Ground-state bootstrap of an anharmonic well in a magnetic field

A spinless particle of unit mass and charge moves in ℝ², with ħ = 1, in a uniform field B = 4 across the plane. H = ½(p − A)² + V, with A = ½B(−y, x) and
  V = −3(x² + y²) − 0.1(x² + y²)² − x²y² + 0.5(x² + y²)³.
Bound the ground energy E₀ on both sides.

Bounds, including those on V and trial energies, are rounded outwards (lower ones down, upper ones up). Widths, growth factors and percentages come from the printed numbers, and keep two significant digits.

Expanded,
  H = 0.5p_x² + 0.5p_y² − 2xp_y + 2yp_x + 0.5x⁶ + 1.5x⁴y² + 1.5x²y⁴ + 0.5y⁶ − 0.1x⁴ − 1.2x²y² − 0.1y⁴ − x² − y².
Means are averaged over the symmetries (x, y) → (−x, −y); y → −y with complex conjugation; (x, y) → (y, −x). The equations of motion are
  i[H, x] = p_x + 2y
  i[H, y] = p_y − 2x
  i[H, p_x] = 2p_y − 3x⁵ − 6x³y² − 3xy⁴ + 0.4x³ + 2.4xy² + 2x
  i[H, p_y] = −2p_x − 3x⁴y − 6x²y³ − 3y⁵ + 2.4x²y + 0.4y³ + 2y
and stationarity gives
  O = xp_x: ⟨p_x²⟩ + 2⟨xp_y⟩ + 2⟨yp_x⟩ − 3⟨x⁶⟩ − 6⟨x⁴y²⟩ − 3⟨x²y⁴⟩ + 0.4⟨x⁴⟩ + 2.4⟨x²y²⟩ + 2⟨x²⟩ = 0
  O = yp_y: ⟨p_y²⟩ − 2⟨xp_y⟩ − 2⟨yp_x⟩ − 3⟨x⁴y²⟩ − 6⟨x²y⁴⟩ − 3⟨y⁶⟩ + 2.4⟨x²y²⟩ + 0.4⟨y⁴⟩ + 2⟨y²⟩ = 0
No operator lowers the ground energy, so ⟨O†[H, O]⟩ ≥ 0:
  O = x − iy: −⟨xp_y⟩ + ⟨yp_x⟩ + 2⟨x²⟩ + 2⟨y²⟩ + 1 ≥ 0
  O = p_x + ip_y: −2⟨p_x²⟩ − 2⟨p_y²⟩ + 3⟨x⁵p_y⟩ − 3⟨x⁴yp_x⟩ + 6⟨x³y²p_y⟩ − 6⟨x²y³p_x⟩ + 3⟨xy⁴p_y⟩ − 3⟨y⁵p_x⟩ − 0.4⟨x³p_y⟩ + 2.4⟨x²yp_x⟩ − 2.4⟨xy²p_y⟩ + 0.4⟨y³p_x⟩ − 2⟨xp_y⟩ + 2⟨yp_x⟩ + 9⟨x⁴⟩ + 18⟨x²y²⟩ + 9⟨y⁴⟩ − 1.8⟨x²⟩ − 1.8⟨y²⟩ − 2 ≥ 0
  O = p_x − ip_y: 2⟨p_x²⟩ + 2⟨p_y²⟩ − 3⟨x⁵p_y⟩ + 3⟨x⁴yp_x⟩ − 6⟨x³y²p_y⟩ + 6⟨x²y³p_x⟩ − 3⟨xy⁴p_y⟩ + 3⟨y⁵p_x⟩ + 0.4⟨x³p_y⟩ − 2.4⟨x²yp_x⟩ + 2.4⟨xy²p_y⟩ − 0.4⟨y³p_x⟩ + 2⟨xp_y⟩ − 2⟨yp_x⟩ + 9⟨x⁴⟩ + 18⟨x²y²⟩ + 9⟨y⁴⟩ − 1.8⟨x²⟩ − 1.8⟨y²⟩ − 2 ≥ 0
  O = p_x − ix: −⟨p_x²⟩ + 2⟨xp_y⟩ − 2⟨yp_x⟩ − 3⟨x⁶⟩ − 6⟨x⁴y²⟩ − 3⟨x²y⁴⟩ + 7.9⟨x⁴⟩ + 11.4⟨x²y²⟩ + 1.5⟨y⁴⟩ + 1.4⟨x²⟩ − 1.2⟨y²⟩ − 0.5 ≥ 0
  O = p_y − iy: −⟨p_y²⟩ + 2⟨xp_y⟩ − 2⟨yp_x⟩ − 3⟨x⁴y²⟩ − 6⟨x²y⁴⟩ − 3⟨y⁶⟩ + 1.5⟨x⁴⟩ + 11.4⟨x²y²⟩ + 7.9⟨y⁴⟩ − 1.2⟨x²⟩ + 1.4⟨y²⟩ − 0.5 ≥ 0
Products of x and p are Weyl-ordered.

The lowest Landau level and V ≥ −3.658, which a sum of squares proves, give E₀ ≥ −1.658. With mixed moments, H equals −1.06 + Σ v†Gv, where the positive pivots of G's Gaussian elimination show that it is a sum of squares:
  v = (y², x², 1), G = [0.3476, 0.639, −0.78125; 0.639, 1.2742, −1.52085; −0.78125, −1.52085, 1.8827], pivots ≈ 0.35, 0.10, 0.055
    v†Gv = 1.2742x⁴ + 1.278x²y² + 0.3476y⁴ − 3.0417x² − 1.5625y² + 1.8827
  v = (p_y, ip_x, iy³, xy², x³, iy, x), G = [0.5, −0.3615, −0.3405, 0, 0, −0.5757, −1; −0.3615, 0.5, 0, 0.528, 0.3421, 1, 0.247; −0.3405, 0, 0.5, −0.5448, −0.353, −0.2238, 1.172; 0, 0.528, −0.5448, 1.5, 0.75, 1.292, −1.239; 0, 0.3421, −0.353, 0.75, 0.5, 0.8367, −0.6871; −0.5757, 1, −0.2238, 1.292, 0.8367, 2.112, −0.0128; −1, 0.247, 1.172, −1.239, −0.6871, −0.0128, 3.068], pivots ≈ 0.50, 0.24, 0.014, 0.33, 0.0094, 0.0080, 0.0066
    v†Gv = 0.5p_x² + 0.5p_y² − 2xp_y + 2yp_x + 0.5x⁶ + 1.5x⁴y² + 1.5x²y⁴ + 0.5y⁶ − 1.3742x⁴ − 2.478x²y² − 0.4476y⁴ + 2.0417x² + 0.5625y² − 0.8227
So E₀ ≥ −1.06.

By themselves, squares O†O with O above weight 3 add nothing, since their leading terms can't cancel. They count in the rows that impose both ⟨O†O⟩ ≥ 0 and ⟨O†[H, O]⟩ ≥ 0. The weights are 1 for x and y and 3 for each momentum. The table has the least and greatest ⟨H⟩ that the constraints allow, for all O up to a weight, from exactly checked semidefinite duals. The width between them is relative to E₀ − min V ≈ 3.42.

constraints | free moments | lower | upper | width | seconds
squares only | 9 | −0.96 | none | — | 0.02
both, weight 3 | 11 | −0.96 | 0.88 | 0.54 | 0.05
both, weight 4 | 18 | −0.38 | 0.70 | 0.32 | 0.1
both, weight 5 | 28 | −0.257 | 0.22 | 0.14 | 0.2
both, weight 6 | 37 | −0.2427 | 0.034 | 0.081 | 0.8
both, weight 7 | 52 | −0.2401 | −0.165 | 0.022 | 2
both, weight 8 | 67 | −0.23560 | −0.183 | 0.015 | 6
both, weight 9 | 86 | −0.23496254 | −0.2270 | 0.0023 | 15
both, weight 10 | 106 | −0.23496254 | −0.23496210 | 1.3×10⁻⁷ | 59

A trial state with 46 oscillator states a mode gives E₀ ≤ −0.23496253. With constraints left out at weight 8, each bound's distance from the opposite end of the best interval, [−0.23496254, −0.23496253], grows by the factor in brackets:

restriction | lower | upper
momenta appear in no product | −0.41 (×270) | 0.59 (×16)
no product of two momenta | −0.2421 (×11) | −0.02 (×4.1)
no O above weight 3 mixes variables | −0.321 (×130) | 0.39 (×12)
⟨O†[H, O]⟩ ≥ 0 only to weight 7, stationarity kept | −0.2360 (×1.6) | −0.181 (×1.0)
⟨O†O⟩ only to weight 7 | −0.2383 (×5.2) | −0.179 (×1.1)

With ⟨H⟩ at most the trial state's energy, the constraints bound other means, beside uncertified values.

mean of | certified at weight 8 | an optimum with squares only
L = xp_y − yp_x | [1.944, 2.013] | 2.33
x² + y² | [1.296, 1.314] | 1.52
(x² + y²)² | [2.072, 2.116] | 2.31

The trial states (x + iy)ᵐ exp(−(x² + y²)/4v) have energies
  m = 0: 0.25/v − 2v − 1.8v² + 24v³ ≤ 0.717 at v = 0.29
  m = 1: 0.5/v − 2 − 4v − 5.4v² + 96v³ ≤ 0.137 at v = 0.23
  m = 2: 0.75/v − 4 − 6v − 10.8v² + 240v³ ≤ 0.038 at v = 0.2
  m = 3: 1/v − 6 − 8v − 18v² + 480v³ ≤ 0.332 at v = 0.18
At B = 0, weight 8 and a trial state put the ground energy in [−1.258895, −1.258894], so the diamagnetic shift is in [1.02393146, 1.02393247]. Keeping the zero-field state adds B²⟨x² + y²⟩/8 ≈ 2.25, which is 120% above the shift's upper bound. In other fields, at weight 8:

B | E₀ | ⟨xp_y − yp_x⟩
2 | [−0.838, −0.803] | [0.85, 1.02]
6 | [0.520, 0.573] | [2.73, 3.68]
8 | [1.355, 1.412] | [4.15, 5.12]